He₂³⁺ at a bond length of 2 in a trap: a moment bootstrap for the energy, and which identities to add

An electron moves around two fixed nuclei on the z axis: A, of charge 2, at z = −1, and B, of charge 2, at z = 1. Its distances are a from A, b from B and r from the origin. A harmonic trap of frequency 2 is centred on the origin. E is the ground-state energy. In atomic units, without the constant Coulomb energy between A and B,
  H = −∇²/2 + V, with V = −2/a − 2/b + 2r².
A large variational calculation gives E ≈ −1.22856 (computed). The task is to prove a lower bound without a basis set.

Use the prolate spheroidal coordinates λ = (a + b)/2 and μ = (a − b)/2, and let p = λ² − μ², so that λ ≥ 1, −1 ≤ μ ≤ 1 and V = 2(−1 + λ² + μ²) − 4λ/p. The lowest state is unique and has no nodes, so it is a function of λ and μ that is even in μ. With Δ = ∇²,
  |∇λ|² = (λ² − 1)/p, |∇μ|² = (1 − μ²)/p, ∇λ·∇μ = 0, Δλ = 2λ/p, Δμ = −2μ/p.

Let ψ be the lowest state, ⟨X⟩ the mean of X with weight |ψ|², and g = ∇ ln ψ. For any function f, ⟨f(H − E)⟩ = 0, which after integrating by parts reads
  ⟨f|g|²/2 + f(V − E) − Δf/4⟩ = 0.
For any vector field Y, integrating by parts gives
  ⟨Y·g + div Y/2⟩ = 0,
where div(h∇v) = ∇h·∇v + hΔv. Here Y and ∇f must stay bounded near the charges, have no jumps, and grow at most like a power, so that no boundary term is left. The bootstrap keeps a few of these identities, forgets that they come from a wave function, and allows any probability distribution of the configuration and of g that satisfies them. The bound is the lowest energy of any allowed distribution. An identity that this distribution already satisfies can't improve it alone. One that it violates may not either, if other distributions tie with it. To prove a bound, add the identities with multipliers, so that f and Y become sums. Completing the square in g gives
  ⟨f(V − E) − Δf/4 + div Y/2 − |Y|²/(2f)⟩ ≤ 0, provided that f ≥ 0.
So if the function in these brackets is nowhere negative with E₀ in place of E, then (E − E₀)⟨f⟩ ≥ 0, and E ≥ E₀. “Proved” means that this was verified rigorously for all configurations by Bernstein subdivision. Proved bounds are rounded down, and the gaps and their percentages come from the bounds and E as printed. Limits are for ε → 0⁺, and a vanishing probability can still add to a mean that is large there. The distributions are rounded, so they meet even the kept identities only to within about 3% of their terms.

Each round scans a list of 26 simple identities for single additions, taking each f with its matching Y. It also looks for groups, by adding all the identities up to some degree and, if they gain, dropping the least useful in turn. It sets aside additions that gain too little, are numerically doubtful, or would bring more than 6 new identities or 17 in all. Of the rest it keeps the one with the largest estimate of ln(old gap/new gap)/(n + 1), even if another has a better bound. Here n is the number of identities added, and the gap is to the computed E. Any other additions shown are picked afterwards, and only if their bounds are worse and don't nearly tie. The tests on the distributions also come afterwards, and play no part in the choice.

Start with (1) and (2):
  (1) f = 1: ⟨|g|²⟩/2 + 2⟨−1 + λ² + μ²⟩ − 4⟨λ/p⟩ − E = 0.
  (2) Y = ∇λ: ⟨∇λ·g⟩ + ⟨λ/p⟩ = 0.
With f = 1 and Y = 4.1∇λ, E ≥ −5.5 is proved, which leaves a gap of 4.3 to the computed E.
The allowed distribution with the lowest energy is about this one (computed), which no wave function has:
  probability 1 at λ = 1.128, μ = 1 (on the axis, 0.13 from B), with g = −4.1∇λ

Round 1. Some of the candidate identities, tested on this distribution with E = −5.5:
  (3) Y = μ²∇λ: ⟨μ²∇λ·g⟩ + ⟨λμ²/p⟩ = 0.
    Here the left side is −4.10 + 4.14 ≈ 0.04.
  (4) f = λ²: ⟨λ²|g|²⟩/2 − ⟨(λ² − 1)/p⟩/2 − ⟨λ²/p⟩ − 4⟨λ³/p⟩ + 2⟨λ²(−1 + λ² + μ²)⟩ − E⟨λ²⟩ = 0.
    Here the left side is 10.7 − 0.5 − 4.7 − 21.1 + 3.2 + 7.0 ≈ −5.4.
  (5) Y = λ²∇λ: ⟨λ²∇λ·g⟩ + 2⟨λ³/p⟩ − ⟨λ/p⟩ = 0.
    Here the left side is −5.2 + 10.5 − 4.1 ≈ 1.2.
  (6) Y = λ∇λ: ⟨λ∇λ·g⟩ + 3⟨λ²/p⟩/2 − ⟨1/p⟩/2 = 0.
    Here the left side is −4.62 + 7.01 − 1.84 ≈ 0.55.
  (7) Y = μ∇μ: ⟨μ∇μ·g⟩ + ⟨1/p⟩/2 − 3⟨μ²/p⟩/2 = 0.
    Here the left side is 0 + 1.84 − 5.51 ≈ −3.67.
Adding identities to those kept so far would give (computed):
  (3): no gain (meaning under about 1% of what is left to gain)
  (4) and (5): E ≥ −4.8
  (6): E ≥ −4.9
  (7): E ≥ −1.8
Keep (7). With f = 1 and Y = 3.1∇λ − 1.17μ∇μ, E ≥ −1.76 is proved, which leaves a gap of 0.53.
The allowed distribution with the lowest energy is about this one (computed), which no wave function has:
  probability 0.88 at λ = 1.174, μ = 0 (in the midplane), with g = −3.1∇λ
  probability 0.12 at λ = 1.17, μ = 1 (on the axis, 0.17 from B), with g = −3.1∇λ + 1.17∇μ

Round 2. Some of the candidate identities, tested on this distribution with E = −1.76:
  (6) as above.
    Here the left side is −1.31 + 1.99 − 0.48 ≈ 0.20.
  (3) as above.
    Here the left side is −0.372 + 0.381 ≈ 0.009.
Adding identities to those kept so far would give (computed):
  (6): E ≥ −1.47
  (3): no gain
Keep (6). With f = 1 and Y = (1.42 + 1.6λ)∇λ − 0.98μ∇μ, E ≥ −1.48 is proved, which leaves a gap of 0.25.
The allowed distribution with the lowest energy is about this one (computed), which no wave function has:
  probability 0.8 at λ = 1.303, μ = 0 (in the midplane), with g = −3.5∇λ
  probability 0.2 at λ = 1, μ = 0 (between A and B, in the midplane), with g = −3.02∇λ
  probability 0.67ε at λ = 1 + ε, μ = 1 (at B), with g = −3.02∇λ + 0.98∇μ

Round 3. Some of the candidate identities, tested on this distribution with E = −1.48:
  (4) as above.
    Here the left side is 3.42 − 0.16 − 1.34 − 6.31 + 1.90 + 2.31 ≈ −0.18.
  (5) as above.
    Here the left side is −1.95 + 3.15 − 1.15 ≈ 0.05.
  (8) Y = μ³∇μ: ⟨μ³∇μ·g⟩ + 3⟨μ²/p⟩/2 − 5⟨μ⁴/p⟩/2 = 0.
    Here the left side is 0 + 0.503 − 0.838 ≈ −0.335.
  (9) f = λ: ⟨λ|g|²⟩/2 − ⟨λ/p⟩/2 − 4⟨λ²/p⟩ + 2⟨λ(−1 + λ² + μ²)⟩ − E⟨λ⟩ = 0.
    Here the left side is 2.62 − 0.57 − 5.34 + 1.45 + 1.84 ≈ 0.00.
Adding identities to those kept so far would give (computed):
  (4) and (5): E ≥ −1.465
  (8): E ≥ −1.248
  (9): no gain
Keep (8). With f = 1 and Y = (1.2883 + 1.66λ)∇λ + (−0.392μ − 0.73μ³)∇μ, E ≥ −1.2478 is proved, which leaves a gap of 0.019.
The allowed distribution with the lowest energy is about this one (computed), which no wave function has:
  probability 0.528 at λ = 1.309, μ = 0.82 (0.49 from B), with g = −3.46∇λ + 0.72∇μ
  probability 0.42 at λ = 1, μ = 0 (between A and B, in the midplane), with g = −2.95∇λ
  probability 0.052 at λ = 1, μ = 0.82 (between A and B, 0.18 from B), with g = −2.95∇λ + 0.72∇μ

Round 4. Some of the candidate identities, tested on this distribution with E = −1.2478:
  (10) Y = λμ∇μ: ⟨λμ∇μ·g⟩ + ⟨λ/p⟩/2 − 3⟨λμ²/p⟩/2 = 0.
    Here the left side is 0.159 + 0.621 − 0.830 ≈ −0.050.
  (3) as above.
    Here the left side is −0.842 + 0.553 ≈ −0.289.
  (11) Y = μ⁵∇μ: ⟨μ⁵∇μ·g⟩ + 5⟨μ⁴/p⟩/2 − 7⟨μ⁶/p⟩/2 = 0.
    Here the left side is 0.058 + 0.753 − 0.709 ≈ 0.102.
Adding identities to those kept so far would give (computed):
  (10): no gain
  (3): no gain
  (11): E ≥ −1.2349
Keep (11). With f = 1 and Y = (1.2841 + 1.66λ)∇λ + (−0.355μ − 0.846μ³ + 0.14μ⁵)∇μ, E ≥ −1.2351 is proved, which leaves a gap of 0.0065.
The allowed distribution with the lowest energy is about this one (computed), which no wave function has:
  probability 0.463 at λ = 1.309, μ = 0.37 (0.94 from B), with g = −3.46∇λ + 0.17∇μ
  probability 0.3 at λ = 1, μ = 0.36 (between A and B, 0.64 from B), with g = −2.94∇λ + 0.17∇μ
  probability 0.19 at λ = 1.308, μ = 0.89 (0.42 from B), with g = −3.46∇λ + 0.83∇μ
  probability 0.047 at λ = 1, μ = 0.89 (between A and B, 0.11 from B), with g = −2.94∇λ + 0.83∇μ

Round 5. Some of the candidate identities, tested on this distribution with E = −1.2351:
  (10) as above.
    Here the left side is 0.115 + 0.613 − 0.736 ≈ −0.008.
  (4) as above.
    Here the left side is 3.71 − 0.18 − 1.43 − 6.77 + 2.48 + 1.81 ≈ −0.38.
  (9) as above.
    Here the left side is 2.84 − 0.61 − 5.71 + 1.93 + 1.48 ≈ −0.07.
  (5) as above.
    Here the left side is −2.11 + 3.38 − 1.23 ≈ 0.04.
  (12) Y = λμ²∇λ: ⟨λμ²∇λ·g⟩ + 3⟨λ²μ²/p⟩/2 − ⟨μ²/p⟩/2 = 0.
    Here the left side is −0.657 + 0.859 − 0.214 ≈ −0.012.
Adding identities to those kept so far would give (computed):
  (10): no gain
  (9): no gain
  (4) and (5): E ≥ −1.2307
  (12): no gain
Keep (4) and (5). Leaving one of them out would give, for example (computed):
  (4) alone: no gain
With f = 1 + 0.00754λ² and Y = (1.4253 + 1.402λ + 0.15λ²)∇λ + (−0.355μ − 0.856μ³ + 0.14μ⁵)∇μ, E ≥ −1.2308 is proved, which leaves a gap of 0.0022.
The allowed distribution with the lowest energy is about this one (computed), which no wave function has:
  probability 0.407 at λ = 1.311, μ = 0.89 (0.42 from B), with g = −3.48∇λ + 0.83∇μ
  probability 0.32 at λ = 1.062, μ = 0.36 (0.70 from B), with g = −3.06∇λ + 0.17∇μ
  probability 0.27 at λ = 1, μ = 0.37 (between A and B, 0.63 from B), with g = −2.96∇λ + 0.17∇μ
  probability 0.003 at λ = 2.8, μ = 1 (on the axis, 1.8 from B), with g = −6.16∇λ + ∇μ

Round 6. Some of the candidate identities, tested on this distribution with E = −1.2308:
  (10) as above.
    Here the left side is 0.124 + 0.615 − 0.816 ≈ −0.077.
  (9) as above.
    Here the left side is 2.92 − 0.62 − 5.73 + 1.99 + 1.42 ≈ −0.02.
Adding identities to those kept so far would give (computed):
  (10): E ≥ −1.22988
  (9): E ≥ −1.22979
Keep (9). With f = 1 − 0.023λ + 0.0102λ² and Y = (1.4168 + 1.3614λ + 0.13λ²)∇λ + (−0.345μ − 0.839μ³ + 0.14μ⁵)∇μ, E ≥ −1.22983 is proved, which leaves a gap of 0.0013.
One more round was tried, but did not end in a better proved bound.

With 9 identities, the gap is 0.030% of the first one.